First stop band of a dielectric stack of five layers

An infinite stack of period 1 has thicknesses d = 0.5, 0.05, 0.05, 0.05 and 0.35 and permittivities ε = 2, 9, 12, 6 and 5. Let ν be the period over the vacuum wavelength, and λ = (2πν)². At normal incidence −(p u′)′ = λ w u, with p = 1 and w = ε. Bound the edges ν₁ and ν₂ of the first gap.

Bounds are rounded outwards (lower ones down, upper ones up). Percentages come from the printed numbers, and those after “at least” are rounded down.

The edges are the two lowest antiperiodic eigenvalues λⱼ = 1/xⱼ, and by Hadamard's theorem the period's transfer matrix has (2 + tr T)/4 = Π(1 − λxⱼ). A layer with r = d/p, m = wd and φ² = λrm multiplies (u, pu′) by [[cos φ, r sin φ/φ], [−λm sin φ/φ, cos φ]]. The running product T is a power series with exact rational coefficients, shown here cut short and rounded:

through layer | r | m | T₁₁ | T₁₂ | T₂₁ | T₂₂
1 | 0.5 | 1 | 1 − 0.25λ + 0.010417λ² | 0.5 − 0.041667λ | −λ + 0.083333λ² | 1 − 0.25λ + 0.010417λ²
2 | 0.05 | 0.45 | 1 − 0.31125λ + 0.017604λ² | 0.55 − 0.059979λ | −1.45λ + 0.20877λ² | 1 − 0.48625λ + 0.032844λ²
3 | 0.05 | 0.6 | 1 − 0.39875λ + 0.033112λ² | 0.6 − 0.092792λ | −2.05λ + 0.42027λ² | 1 − 0.83125λ + 0.077813λ²
4 | 0.05 | 0.3 | 1 − 0.50875λ + 0.057382λ² | 0.65 − 0.13898λ | −2.35λ + 0.55602λ² | 1 − 1.0188λ + 0.11234λ²
5 | 0.35 | 1.75 | 1 − 1.6375λ + 0.50739λ² | 1 − 0.73033λ | −4.1λ + 2.3447λ² | 1 − 2.4625λ + 0.79930λ²

The full, unrounded product has
(2 + tr T)/4 ≈ 1 − 1.025 λ + 0.326672 λ² − 0.0410120 λ³ + 0.00274657 λ⁴ − 0.000114288 λ⁵ + …

The xⱼ are the Green's operator's eigenvalues, all positive, and Newton's identities give its traces sₙ = Σ xⱼⁿ:
s₁ = Σr Σm/4 = 1×4.1/4 = 1.025
s₂ ≈ 1.025 s₁ − 0.326672 × 2 ≈ 0.397281
s₃ ≈ 1.025 s₂ − 0.326672 s₁ + 0.0410120 × 3 ≈ 0.195410
s₄ ≈ 1.025 s₃ − 0.326672 s₂ + 0.0410120 s₁ − 0.00274657 × 4 ≈ 0.101566
s₅ ≈ 1.025 s₄ − 0.326672 s₃ + 0.0410120 s₂ − 0.00274657 s₁ + 0.000114288 × 5 ≈ 0.0543197

Since x₁ ≤ s₁, ν₁ ≥ 0.157 (Lyapunov, Krein). The ratio sₙ/sₙ₋₁ bounds x₁ from below, being a weighted mean of the xⱼ. Likewise the roots of (s₃ − xs₂)(s₅ − xs₄) = (s₄ − xs₃)² are Ritz values, and bound x₁ and x₂ from below. From these s₂ to s₅, x² − 0.80048x + 0.13808 ≈ 0, so x₁ ≥ 0.54894 and x₂ ≥ 0.251. Each leaves less of s₅ for the other: x₁⁵ + x₂⁵ ≤ s₅, with x₂ ≤ x₁, gives x₁ ≤ 0.55640 and x₂ ≤ 0.339. The exact traces confirm all four. Without rounding, in terms of ν = 1/(2π√x), and ending at other traces, against a true gap of about 0.079876 (uncertified, from the roots of 2 + tr T):

last trace | ν₁ | ν₂ | share of the gap proved
1 | ≥ 0.157 | ≥ 0.222 | none
2 | [0.200, 0.256] | ≥ 0.238 | none
3 | [0.208, 0.227] | ≥ 0.244 | 21.3%
4 | [0.2118, 0.2194] | [0.252, 0.512] | 40.8%
5 | [0.2133, 0.2149] | [0.273, 0.318] | 72.7%
6 | [0.21380, 0.21394] | [0.2890, 0.2969] | 94.0%
7 | [0.213844, 0.213855] | [0.2929, 0.2942] | 99.0%
8 | [0.2138480, 0.2138489] | [0.29361, 0.29379] | 99.9%
9 | [0.2138483, 0.2138484] | [0.293707, 0.293734] | 99.98%

Nine traces take 24 ms and forbid 0.2138484 < ν < 0.293707, a band 31% as wide as its central frequency. By their upper bounds, the two edges supply at least 54% and 28% of s₁, and 86% and 12% of s₃. The travel time is Σ√(rm) ≈ 0.707 + 0.150 + 0.173 + 0.122 + 0.783, so Bragg's condition gives ν ≈ 0.258, inside the gap.